Casimir bounds for Cr₈ as a doubly bridged double cubane

All 8 sites are Cr³⁺ (s = 3/2). H = Σ J Sᵢ·Sⱼ over 14 bonds (model values, cm⁻¹):
J = 10 on 1–2, 1–3, 1–4, 2–3, 2–4, 3–4, 5–6, 5–7, 5–8, 6–7, 6–8, 7–8
J = 6 on 3–6, 4–5
Bound E₀, the lowest of its 65,536 energies, by splitting H into solvable pieces.

Bounds are rounded outwards (lower ones down, upper ones up). Gaps, the slack and its shares come from the printed numbers.

If H is a sum of pieces, E₀ is at least the sum of their lowest eigenvalues. S(A) sums the spins on the sites A, so S(A)² = Σ s(s+1) + 2Σ Sᵢ·Sⱼ. Two such spins of sizes a and b, coupled to c (written a ⊗ b → c), have S(A)·S(B) = [c(c+1) − a(a+1) − b(b+1)]/2. Images are under the 16 symmetries generated by (7 8), (3 4)(5 6), (1 2) and (1 7)(2 8)(3 5)(4 6).

Minimizing each bond, E₀ ≥ −12×10×(3/2)×(3/2 + 1) − 2×6×(3/2)×(3/2 + 1) = −495. That would need S₃·S(1,2,4,6) = −4×3.75 = −15, below its minimum −10.5.

A star is a site with some of its neighbours. A linear program shares the couplings among stars:
  3 S₃·S(1,2,4,6) ≥ −3×(3/2)×(6 + 1) = −31.5; likewise S₄·S(1,2,3,5), S₅·S(4,6,7,8) and S₆·S(3,5,7,8)
  5 S₁·S(2,3,4) ≥ −5×(3/2)×(9/2 + 1) = −41.25; likewise S₂·S(1,3,4), S₇·S(5,6,8) and S₈·S(5,6,7)
  2 S₃·S(1,2,4) ≥ −2×(3/2)×(9/2 + 1) = −16.5; likewise S₄·S(1,2,3), S₅·S(6,7,8) and S₆·S(5,7,8)
Pairs in several pieces get their full J: 2×5 = 10 on 1–2; 5 + 3 + 2 = 10 on 1–3; 2×3 + 2×2 = 10 on 3–4; 2×3 = 6 on 3–6 (and pairs equivalent by symmetry). So E₀ ≥ −4×31.5 − 4×41.25 − 4×16.5 = −357. No weights do better: ⟨Sᵢ·Sⱼ⟩ = −3.75 on 1–2, 3–4, 5–6, 7–8; −2.25 on 1–3, 1–4, 2–3, 2–4, 3–6, 4–5, 5–7, 5–8, 6–7, 6–8 obeys all such inequalities at this energy. But it makes S(1,2,3,4)² = 15 + 2×(−2×3.75 − 4×2.25) = −18, below its minimum 0.

Adding triangles and tetrahedra:
  5 S(1,2,3,4)² ≥ 0; likewise S(5,6,7,8)²
  6 S₃·S₆ ≥ −6×(3/2)×(3/2 + 1) = −22.5; likewise S₄·S₅
Subtract the squares' s(s+1) terms, 40×3.75 = 150. So E₀ ≥ −2×22.5 − 150 = −195. Bicliques such as S(1,2)·S(3,4) gain nothing.

S(A)², S(B)² and S(A)·S(B) commute, so mixed pieces are solvable too, bonded or not:
  3 S₃·S(1,2,4,6) + 0.75 S(1,2,4,6)² is least at 3/2 ⊗ 3 → 3/2: 3×(−6) + 0.75×12 = −9 [4 images]
  2 S(1,2,3,4)² ≥ 0; likewise S(5,6,7,8)²
  −1.5 S₃·S(5,7,8) + 0.75 S(5,7,8)² is least at 3/2 ⊗ 3/2 → 3: −1.5×2.25 + 0.75×3.75 = −0.5625 [4 images]
Pairs in several pieces get their full J: 4 + 4×1.5 = 10 on 1–2; 4 + 3 + 2×1.5 = 10 on 1–3; 1.5 − 1.5 = 0 on 1–5; 4 + 2×3 = 10 on 3–4; 2×1.5 − 2×1.5 = 0 on 3–5; 2×3 = 6 on 3–6 (and pairs equivalent by symmetry). Subtract the squares' s(s+1) terms, 37×3.75 = 138.75. So E₀ ≥ −4×9 − 4×0.5625 − 138.75 = −177.

Any state's mean energy bounds E₀ from above. A collinear state with 2, 3, 5, 7 down frustrates 1–4, 2–3, 5–7, 6–8 and gives −8×22.5 − 2×13.5 + 4×22.5 = −117. In a coupled state Sᵢ acts as gᵢS(A) (projection theorem), with g = 1 at first. Joining A to B adds the energy K times the product S(A)·S(B), where K = Σ J gᵢgⱼ over the bonds between them:
  Align S(3,5) to 3: g = 1/2.
  Align S(4,6) to 3: g = 1/2.
  S₇ with S₈, 3/2 ⊗ 3/2 → 0: product (0 − 3.75 − 3.75)/2 = −3.75, K = 10, energy −37.5.
  S₁ with S₂, 3/2 ⊗ 3/2 → 0: product (0 − 3.75 − 3.75)/2 = −3.75, K = 10, energy −37.5.
  S(3,5) with S(4,6), 3 ⊗ 3 → 0: product (0 − 12 − 12)/2 = −12, K = 2×10×(1/2)×(1/2) + 2×6×(1/2)×(1/2) = 8, energy −96.
So E₀ ≤ −2×37.5 − 96 = −171, with S = 0.

method | certified E₀ | relative gap to −172.07
14 bonds | ≥ −495.00 | 188%
+ 60 stars | ≥ −357.00 | 107%
+ 10 triangles and tetrahedra | ≥ −195.00 | 13%
+ 7 bicliques | ≥ −195.00 | 13%
10 pieces as above | ≥ −177.00 | 2.9%
SDP, ⟨O†O⟩ ≥ 0 for O linear in the spins (7 moments, <0.1 s) | ≥ −195.01 | 13%
SDP, O quadratic (67 moments, 0.1 s) | ≥ −172.19 | 0.070%
collinear | ≤ −117.00 | 32%
coupled | ≤ −171.00 | 0.62%
matrix-product state (4 multiplets kept, S = 0, 0.8 s) | ≤ −172.07 | 0

Uncertified ⟨Sᵢ·Sⱼ⟩, averaged over images, in the matrix-product state (coupled state in brackets): −3.75 (−3.75) on 1–2, 0.00 (0.00) on 1–3, −3.24 (−3.00) on 3–4, −2.69 (−3.00) on 3–6. The last split's slack, −172.07 + 177 = 4.93, divides among its pieces by how far their means in that state (from unrounded correlations) exceed their minima:
piece | mean | minimum | share with images
2 S(1,2,3,4)² | 2.05 | 0 | 83%
3 S₃·S(1,2,4,6) + 0.75 S(1,2,4,6)² | −8.896 | −9 | 8%
−1.5 S₃·S(5,7,8) + 0.75 S(5,7,8)² | −0.46 | −0.5625 | 8%
Rounding makes the shares total 99%.